Replacing the long-range repulsion in a C₈H₈ anion with one triangle by a short-range lower bound

The neutral parent is C₈H₈, with the SMILES C=CC1=C(C=C)C1=C. Its eight carbons, numbered in that order, have one π orbital each, and the eight bonds are 1–2–3–4–5–6, 7–8, 3–7 and 4–7. The Hamiltonian is H = −t Σ hᵢⱼ + U Σ nᵢ↑nᵢ↓ + Σ Vᵢⱼ(nᵢ − 1)(nⱼ − 1), where hᵢⱼ = Σσ (c†ᵢσ cⱼσ + h.c.) hops along a bond. Here t = 2.4 eV and U = 8 eV. The geometry is idealized as flat, with bonds of 1.4 Å, regular rings, radial bonds from the rings and 120° angles in the chains; 1–2–3–4 and 3–4–5–6 are trans. The last sum has each pair of atoms once. At r Å apart, Vᵢⱼ is the screened form U/(2√(1 + 0.6117r²)) rounded to 0.01 eV, which at the shortest distances gives 2.70 eV at 1.40 Å, 1.87 eV at 2.42 Å and 1.71 eV at 2.70 Å.

E₀ is the lowest energy of this finite Pariser–Parr–Pople model with nine π electrons. How much of the repulsion can a short-range model keep, while staying below it as an operator?

Bounds are rounded outwards (lower ones down, upper ones up), and the uniform repulsion W is rounded down. Errors come from the printed numbers.

Up to one-body terms the repulsion is ½Σᵢⱼ Vᵢⱼnᵢnⱼ, with Vᵢᵢ = U. Its rows for inequivalent atoms are:
atom 1: 8.00, 2.70, 1.87, 1.27, 0.98, 0.80, 1.43, 1.20
atom 2: 2.70, 8.00, 2.70, 1.71, 1.27, 0.98, 1.71, 1.27
atom 3: 1.87, 2.70, 8.00, 2.70, 1.71, 1.27, 2.70, 1.71
atom 7: 1.43, 1.71, 2.70, 2.70, 1.71, 1.43, 8.00, 2.70
atom 8: 1.20, 1.27, 1.71, 1.71, 1.27, 1.20, 2.70, 8.00

Put xᵢ = nᵢ − ρᵢ, with ρ = (1.15, 1.1, 1.11, 1.11, 1.1, 1.15, 1.04, 1.24) rounded from the symmetry-averaged density of H's numerical ground state and adjusted so that Σxᵢ = 0; all eigenvalues below are on such neutral vectors. If V − W is positive semidefinite on them, dropping ½x·(V − W)x can only lower the energy. This is Onsager's argument, and it leaves the repulsion W and a one-body potential. The simpler model's ground state, tried in the full H, also gives an upper bound. A uniform on-site W can be as large as V's least eigenvalue, 4.740 eV, whose charge pattern is (0.15, −0.41, 0.56, −0.56, 0.41, −0.15, 0.00, 0.00). With W = 4.74 eV, the dropped term's mean in H's numerical ground state is spread over V's eigenvectors as follows.

eigenvalue v | ⟨x²⟩ along it | ½(v − 4.74)⟨x²⟩
4.740 | 0.5833 | 0.000
4.758 | 0.5591 | 0.005
5.168 | 0.5229 | 0.112
5.460 | 0.4176 | 0.150
6.657 | 0.3157 | 0.303
7.694 | 0.1381 | 0.204
9.030 | 0.1202 | 0.258

A small semidefinite program then chooses, for each of three ranges, a W that is positive semidefinite on neutral vectors and makes that mean nearly least, and V − W ⪰ 0 is checked exactly after rounding. The table has one entry of each symmetry class where some W isn't 0.

atom or pair | V | W on-site | W up to one bond | W up to two bonds
1 | 8.00 | 5.80 | 6.41 | 7.19
2 | 8.00 | 4.36 | 6.54 | 6.72
3 | 8.00 | 4.77 | 5.37 | 6.24
7 | 8.00 | 4.50 | 5.90 | 5.91
8 | 8.00 | 5.63 | 6.74 | 6.28
1–2 | 2.70 | 0 | 1.34 | 1.72
2–3 | 2.70 | 0 | 0.70 | 1.21
3–4 | 2.70 | 0 | 0.54 | 0.95
3–7 | 2.70 | 0 | 0.46 | 0.82
7–8 | 2.70 | 0 | 1.13 | 0.82
1–3 | 1.87 | 0 | 0 | 0.60
2–4 | 1.71 | 0 | 0 | 0.22
2–7 | 1.71 | 0 | 0 | 0.15
3–8 | 1.71 | 0 | 0 | 0.08

Each interacting model's energy is certified by Cholesky factorization in every spin sector, in about 2.4 s. The best determinant found gives −7.174 eV, which is 1.292 eV above the last row's upper bound. Errors are measured from that bound, as shares of this correlation energy.

W | largest eigenvalue of V − W | dropped term's mean in H's state | Σ⟨nᵢ↑nᵢ↓⟩ in the simpler model | E₀ ≥ | E₀ ≤ | lower bound's error
none (Hartree) | 9.03 | 7.329 | 2.50 | −17.357 | −6.715 | 688%
uniform on-site | 4.29 | 1.032 | 1.97 | −9.561 | −8.395 | 85%
on-site | 4.05 | 0.794 | 1.95 | −9.304 | −8.418 | 65%
up to one bond | 1.44 | 0.246 | 1.92 | −8.720 | −8.460 | 20%
up to two bonds | 0.37 | 0.059 | 1.91 | −8.526 | −8.466 | 4.6%
all of V | 0.00 | 0.000 | 1.91 | −8.467 | −8.466 | –

Cutting V off in the fluctuations x, while keeping the one-body potential, isn't safe. Taking U alone or U and the bonds' Vᵢⱼ as W leaves least eigenvalues of −3.26 and −3.83 eV in V − W, and gives energies of about −5.499 and −8.241 eV, both above E₀.